Which solvable potential comes closest to a Coulomb potential with core polarization?

In the continuum in three dimensions, H = −½∇² + V(r) in atomic units, with V(r) = −1/r − 10/(r² + 4)². With n radial nodes, bound the levels (n = 0, ℓ = 0), (n = 0, ℓ = 1), (n = 1, ℓ = 0) and (n = 0, ℓ = 2) by pointwise comparison with solvable potentials. Errors, in brackets, are relative to the binding energy.

Bounds are rounded outwards (lower ones down, upper ones up). Errors and the gap come from the printed numbers.

Let U be V plus the centrifugal term. If U − W ≥ c everywhere, min–max puts each level above c plus W's level, and U − W ≤ c puts it below. Each c is proved in interval arithmetic, for rounded parameters. Only some of the forms tried are listed. On each side the last is the best, leaving aside any that barely improves on a simpler one. Errors are measured from the middle of the node count's interval.

For n = 0, ℓ = 0, U = −1/r − 10/(r² + 4)², and a validated node count gives −0.8373 < E < −0.8372.
- The Coulomb form, W = ½[s(s − 1)/r² − b/r], has the level ½[−b²/(2n + 2s)²]. With s = 1 and b = 2.44: W = −1.22/r and U − W ≥ −0.1898, tightest at r ≈ 0.83. Adding ½[−(2.44/2)²] ≈ −0.7442 gives E ≥ −0.934 (12%).
- From below, the search found no gain from moving s away from 1 in the Coulomb form.
- Kratzer, with s = 1.2 and b = 3.15: W = 0.12/r² − 1.575/r and U − W ≤ 0.1192, tightest at r ≈ 0.46 and 3.0. Adding ½[−(3.15/2.4)²] ≈ −0.8613 gives E ≤ −0.742 (11%).
- The trigonometric Rosen–Morse form, W = ½[s(s − 1)α²/sin²(αr) − bα cot(αr)], has the level ½[−b²/(2n + 2s)² + α²(n + s)²] inside a wall at π/α. With α = 0.68, s = 1.03 and b = 2.21: W = 0.00714408/sin²(0.68r) − 0.7514 cot(0.68r) and U − W ≤ −0.4709, tightest at r ≈ 0.29 and 1.5. Adding ½[0.7004² − (2.21/2.06)²] ≈ −0.3302 gives E ≤ −0.801 (4.3%).
The gap is 16%. This is how far the two best curves lie from U:
r | 0.24 | 0.55 | 1.1 | 1.9 | 2.9
probability inside r | 2% | 15% | 51% | 86% | 98%
Coulomb, below | 0.499 | 0.050 | 0.021 | 0.133 | 0.201
trigonometric Rosen–Morse, above | 0.011 | 0.026 | 0.012 | 0.021 | 0.266

For n = 0, ℓ = 1, U = −1/r − 10/(r² + 4)² + 1/r², and a validated node count gives −0.18442 < E < −0.18441.
- The Eckart form, W = ½[s(s − 1)α²/sinh²(αr) − bα coth(αr)], has the level ½[−b²/(2n + 2s)² − α²(n + s)²] if b > 2α(n + s)². With α = 0.21, s = 2 and b = 3.4: W = 0.0441/sinh²(0.21r) − 0.357 coth(0.21r) and U − W ≥ 0.25666, tightest at r ≈ 1.8 and 5.1. Adding ½[−(3.4/4)² − 0.42²] ≈ −0.44945 gives E ≥ −0.1928 (4.5%).
- Coulomb, with s = 2 and b = 2: W = 1/r² − 1/r and U − W ≤ 0, tightest at r = ∞. Adding ½[−(2/4)²] ≈ −0.1250 gives E ≤ −0.125 (32%).
- Kratzer, with s = 2.08 and b = 3.16: W = 1.1232/r² − 1.58/r and U − W ≤ 0.1205, tightest at r ≈ 3.0. Adding ½[−(3.16/4.16)²] ≈ −0.2885 gives E ≤ −0.168 (8.9%).
- Eckart, with α = 0.11, s = 2.12 and b = 3.47: W = 0.01436512/sinh²(0.11r) − 0.19085 coth(0.11r) and U − W ≤ 0.1916, tightest at r ≈ 2.7 and ∞. Adding ½[−(3.47/4.24)² − 0.2332²] ≈ −0.3621 gives E ≤ −0.170 (7.8%).

For n = 1, ℓ = 0, U = −1/r − 10/(r² + 4)², and a validated node count gives −0.1660 < E < −0.1659.
- Coulomb, with s = 1 and b = 2.81: W = −1.405/r and U − W ≥ −0.0009, tightest at r ≈ 1.2 and ∞. Adding ½[−(2.81/4)²] ≈ −0.2468 gives E ≥ −0.248 (49%).
- Eckart, with α = 0.18, s = 1 and b = 3.3: W = −0.297 coth(0.18r) and U − W ≥ 0.2015, tightest at r ≈ 1.7 and 6.0. Adding ½[−(3.3/4)² − 0.36²] ≈ −0.4051 gives E ≥ −0.204 (23%).
- Coulomb, with s = 1 and b = 2: W = −1/r and U − W ≤ 0, tightest at r = ∞. Adding ½[−(2/4)²] ≈ −0.1250 gives E ≤ −0.125 (25%).
- Kratzer, with s = 1.07 and b = 2.62: W = 0.03745/r² − 1.31/r and U − W ≤ 0.0504, tightest at r ≈ 4.2. Adding ½[−(2.62/4.14)²] ≈ −0.2002 gives E ≤ −0.149 (10%).

For n = 0, ℓ = 2, U = −1/r − 10/(r² + 4)² + 3/r², and a validated node count gives −0.059572 < E < −0.059571.
- Kratzer, with s = 2.58 and b = 1.67: W = 2.0382/r² − 0.835/r and U − W ≥ −0.007845, tightest at r ≈ 9.1. Adding ½[−(1.67/5.16)²] ≈ −0.052373 gives E ≥ −0.06022 (1.1%).
- Coulomb, with s = 3 and b = 2: W = 3/r² − 1/r and U − W ≤ 0, tightest at r = ∞. Adding ½[−(2/6)²] ≈ −0.05556 gives E ≤ −0.0555 (6.8%).
- Kratzer, with s = 3.01 and b = 2.12: W = 3.02505/r² − 1.06/r and U − W ≤ 0.005, tightest at r ≈ 8.6. Adding ½[−(2.12/6.02)²] ≈ −0.06201 gives E ≤ −0.0570 (4.3%).

By these comparisons, the step from (n = 0, ℓ = 1) up to (n = 1, ℓ = 0) is between −0.034 and 0.044, which leaves their order open.